A donor with three different masses

The masses along x, y and z are 1, 1.25 and 5/3. In effective atomic units H = ½p_x² + 0.4p_y² + 0.3p_z² − 1/r. Enclose E, the second level with odd parity under x → −x, odd parity under y → −y and odd parity under z → −z, in the 3D continuum.

Bounds are rounded outwards (lower ones down, upper ones up). Gaps and percentages come from the printed numbers.

Lowering every inverse mass to 0.6 leaves a Coulomb level with n = 5, so E ≥ −1/(2·0.6·5²) ≥ −0.03334.

To prove E ≥ ε, show that H − ε has at most one negative eigenvalue. For a share t of the kinetic energy, write H − ε = [t(p² + λ²)/2 − 1/r] + W. The bracket is diagonal in the Sturmians, which are Coulomb functions with the common exponent λ and ⟨1/r⟩ = 1. Its entries are tλn − 1, with n = radial nodes + ℓ + 1, so only the first few are negative. W is a sum of squares ‖Xψ‖². Projecting each Xψ on a few Sturmians can only lower it, and leaves a finite matrix (Bazley–Fox).

Take t = 0.6, λ = 0.32 and ε = −0.03073, so that W = 0.2p_x² + 0.1p_y² + 0.00001. Drop the last term, which is positive. Let c₁ to c₅ be ψ's coefficients on (nℓ, abs(m)) = (4f, 2), (5f, 2), (6f, 2), (6h, 4), (6h, 2). The bracket is nonnegative on all others, and on these it gives
  −0.232c₁² − 0.04c₂² + 0.152c₃² + 0.152c₄² + 0.152c₅².
Projected on n ≤ 5, the term in p_x² adds
  0.08046(c₁ + (5√2/44)c₂ − (1/11)c₃ − (7√15/44)c₄ + (7√5/44)c₅)²
  + 0.04364(c₂ + (√2/3)c₃ + (√30/30)c₄ − (√10/30)c₅)²
  + 0.03200(c₃)²
  + 0.03200(c₄)²
  + 0.03200(c₅)².
The term in p_y² adds
  0.04023(c₁ + (5√2/44)c₂ − (1/11)c₃ + (7√15/44)c₄ + (7√5/44)c₅)²
  + 0.02182(c₂ + (√2/3)c₃ − (√30/30)c₄ − (√10/30)c₅)²
  + 0.01600(c₃)²
  + 0.01600(c₄)²
  + 0.01600(c₅)².
The sum has the diagonal −0.111, 0.0286, 0.216, 0.248, 0.216. Eliminating c₅ down to c₁ gives the pivots 0.216, 0.248, 0.215, 0.025, −0.140. With only one negative pivot, E ≥ −0.03073.

Now every square is projected on n ≤ N + 1 and ℓ ≤ max ℓ + 1. The upper bound is Rayleigh–Ritz's on n ≤ N, with its own λ, and both are checked in interval arithmetic.
N | max ℓ | functions | λ | t | lower | upper | gap/binding | seconds, given λ
5 | 4 | 2 | 0.3 | 0.57 | −0.02581 | −0.02500 | 0.032 | 0.05
6 | 5 | 5 | 0.3 | 0.57 | −0.02567 | −0.02503 | 0.025 | 0.05
8 | 7 | 14 | 0.3 | 0.56 | −0.025444 | −0.025414 | 0.0012 | 0.05
10 | 9 | 30 | 0.3 | 0.56 | −0.0254294 | −0.02542622 | 1.3e-4 | 0.05
13 | 12 | 70 | 0.4 | 0.31 | −0.025427068 | −0.025426981 | 3.4e-6 | 0.07
17 | 13 | 154 | 0.4 | 0.31 | −0.0254270301 | −0.0254270253 | 1.9e-7 | 0.1
The binding energy obeys 0.0254270253 ≤ −E ≤ 0.0254270301, and relative gaps use its lower end. The earlier lower bounds fall short of the best upper one by 31% (heaviest mass) and 21% (the worked projection).

At N = 10 and ε = −0.0254294, W = 0.22p_x² + 0.12p_y² + 0.02p_z² + 0.0002294. Without the term in p_x², the bound is −0.0310; without p_y², the bound is −0.0286; without p_z², the bound is −0.02599.

Keeping only the lowest angular momenta, at N = 10 and the same λ, with t searched afresh:
max ℓ | its weight in ψ at N = 17 (uncertified) | lower | upper
3 | 0.98058 | −0.02567 | −0.02499
5 | 0.01899 | −0.0254345 | −0.025410
7 | 4.3e-4 | −0.0254294 | −0.02542603

The best Ritz function's moments (uncertified) are ⟨1/r⟩ ≈ 0.0509, ⟨x²⟩ ≈ 246, ⟨y²⟩ ≈ 229, ⟨z²⟩ ≈ 217, ⟨p_x²⟩ ≈ 0.0179, ⟨p_y²⟩ ≈ 0.0211 and ⟨p_z²⟩ ≈ 0.0268.

Other levels, bounded the same way:
sector | level | lower | upper | level − E ≥ | ≤
even in x, even in y, even in z | 1 | −0.634746 | −0.634688 | −0.609319 | −0.609260
even in x, even in y, odd in z | 1 | −0.176213 | −0.176195 | −0.150786 | −0.150767
even in x, odd in y, even in z | 1 | −0.157549 | −0.157539 | −0.132122 | −0.132111
odd in x, odd in y, odd in z | 1 | −0.039553 | −0.039552 | −0.014126 | −0.014124

Varying the mass along z:
mass along z | binding at least | at most
0.5 | 0.016784 | 0.016785
7/6 | 0.022658 | 0.022660
5/3 | 0.025427 | 0.025428
7/3 | 0.028229 | 0.028230